Temple and Lehmann bounds for a donor with a Gaussian central cell in the g wave

In the continuum in three dimensions, H = −½∇² + V(r) in atomic units, with V(r) = −1/r − 0.5e^(−0.25r²). Bound the lowest level E with ℓ = 4, using N-term polynomials in r times r⁵ e^(−0.2r) or in r² times r⁵ e^(−0.0035r²) as reduced radial functions. Errors are relative to the binding energy.

Bounds are rounded outwards (lower ones down, upper ones up), and Temple's parameter ρ is rounded down. Errors and the gap come from the printed numbers.

Temple's bound, E ≥ ⟨H⟩ − σ²/(ρ − ⟨H⟩) with σ² = ⟨H²⟩ − ⟨H⟩², follows from (H − E)(H − ρ) ≥ 0. It needs a ρ above ⟨H⟩ and no higher than the rest of this sector's spectrum. Interval arithmetic shows V + 10/r² ≥ −0.011676 + 0.0031782192/sinh²(0.031r) − 0.0300199102 sech²(0.031r). That Pöschl–Teller potential, a constant plus ½[α²s(s − 1)/sinh²(αr) − α²b(b + 1) sech²(αr)] with α = 0.031, s = 3.12 and b = 7.42, adds ½[−α²(b − s − 2n)²] to that constant for n nodes. It therefore has its second level at −0.011676 + ½[−(0.031·2.3)²] ≈ −0.014218, so take ρ = −0.0143. For reference, node counting gives −0.0200000546 < E < −0.0200000544. The tables give the N-term Ritz upper bound, that state's variance and Temple bound, and Lehmann's lower bound. Brackets give errors from the middle of the node count's interval.

For u = r⁵ e^(−0.2r), Hu/u = −0.02 − 0.5e^(−0.25r²). ⟨e^(−0.25r²)⟩ ≈ 1.06770×10⁻⁷, so ⟨H⟩ ≈ −0.020000053385. The square is 0.0004 + 0.02e^(−0.25r²) + 0.25e^(−0.5r²), so ⟨H²⟩ ≈ 0.0004000000000 + 0.0000000021354 + 0.0000000009721 ≈ 0.0004000031075 and σ² ≈ 9.721×10⁻¹⁰. Temple subtracts (9.721×10⁻¹⁰)/0.005700 ≈ 1.705×10⁻⁷.
With u normalized and ru added, the matrices of 1, H and H² are S ≈ [[1, 27.5], [27.5, 825]], H ≈ [[−0.0200001, −0.55], [−0.55, −16]] and G ≈ [[0.000400003, 0.0110001], [0.0110001, 0.314445]]. From the unrounded entries, Ritz's equation is λ² + 0.0327277479λ + 0.000254554570 ≈ 0. Lehmann's bound, the best Temple bound in the span, is the root below ρ of det(G − ρH − λ(H − ρS)), here λ² + 0.0252675478λ + 0.000105347658 ≈ 0.
N | Ritz | its σ² | its Temple bound | Lehmann
1 | −0.0200000533 (6.0×10⁻⁶%) | 9.72×10⁻¹⁰ | −0.02000023 (0.00088%) | −0.02000023 (0.00088%)
2 | −0.0200000533 (6.0×10⁻⁶%) | 9.72×10⁻¹⁰ | −0.02000023 (0.00088%) | −0.02000023 (0.00088%)
3 | −0.0200000533 (6.0×10⁻⁶%) | 9.71×10⁻¹⁰ | −0.02000023 (0.00088%) | −0.02000023 (0.00088%)
At N = 3, the Ritz state's innermost 1% of probability carries over 99% of σ², and its outermost 1% carries under 1%. The node count's ρ = −0.01389 would take Lehmann's bound to −0.02000022 (0.00083%).

For u = r⁵ e^(−0.0035r²), Hu/u = −1/r + 0.0385 − 0.0000245r² − 0.5e^(−0.25r²). ⟨1/r⟩ = 64√70/(7875√π) ≈ 0.0383622, ⟨r²⟩ = 5500/7 ≈ 785.714 and ⟨e^(−0.25r²)⟩ ≈ 2.47404×10⁻⁹, so ⟨H⟩ ≈ −0.0191122. The square is 1/r² − 0.077/r + 0.00148225 + 0.000049r − 0.0000018865r² + 0.00000000060025r⁴ + e^(−0.25r²)/r − 0.0385e^(−0.25r²) + 0.0000245r²e^(−0.25r²) + 0.25e^(−0.5r²), so ⟨H²⟩ ≈ 0.0015555556 − 0.0029538893 + 0.0014822500 + 0.0013426770 − 0.0014822500 + 0.0004379375 + 0.0000000006 − 0.0000000001 + 1×10⁻¹² + 1×10⁻¹¹ ≈ 0.000382281 and σ² ≈ 0.000017005. Temple subtracts 0.000017005/0.0048122 ≈ 0.003534.
Adding r²u gives S ≈ [[1, 785.714], [785.714, 729592]], H ≈ [[−0.0191122, −15.0266], [−15.0266, −12978.1]] and G ≈ [[0.000382281, 0.298276], [0.298276, 249.789]]. From the unrounded entries, Ritz's equation is λ² + 0.0294807λ + 0.000198163 ≈ 0. Lehmann's is λ² + 0.0216559λ − 0.0000195894 ≈ 0.
N | Ritz | its σ² | its Temple bound | Lehmann
1 | −0.01911 (4.5%) | 0.0000170 | −0.0227 (13%) | −0.0227 (13%)
2 | −0.01911 (4.5%) | 0.0000170 | −0.0227 (13%) | −0.0226 (13%)
3 | −0.01978 (1.1%) | 8.18×10⁻⁶ | −0.0213 (6.5%) | −0.02082 (4.1%)
4 | −0.01979 (1.1%) | 7.98×10⁻⁶ | −0.0213 (6.5%) | −0.02081 (4.0%)
6 | −0.019932 (0.34%) | 4.39×10⁻⁶ | −0.02072 (3.6%) | −0.02041 (2.0%)
8 | −0.019972 (0.14%) | 2.59×10⁻⁶ | −0.02043 (2.1%) | −0.02024 (1.2%)
At N = 8 (60 ms), the Ritz state's innermost 1% of probability carries 62% of σ², and its outermost 1% carries 4%.

With ρ = −0.0143, the tables give at best −0.02000023 ≤ E ≤ −0.0200000533, a gap of 0.00088%.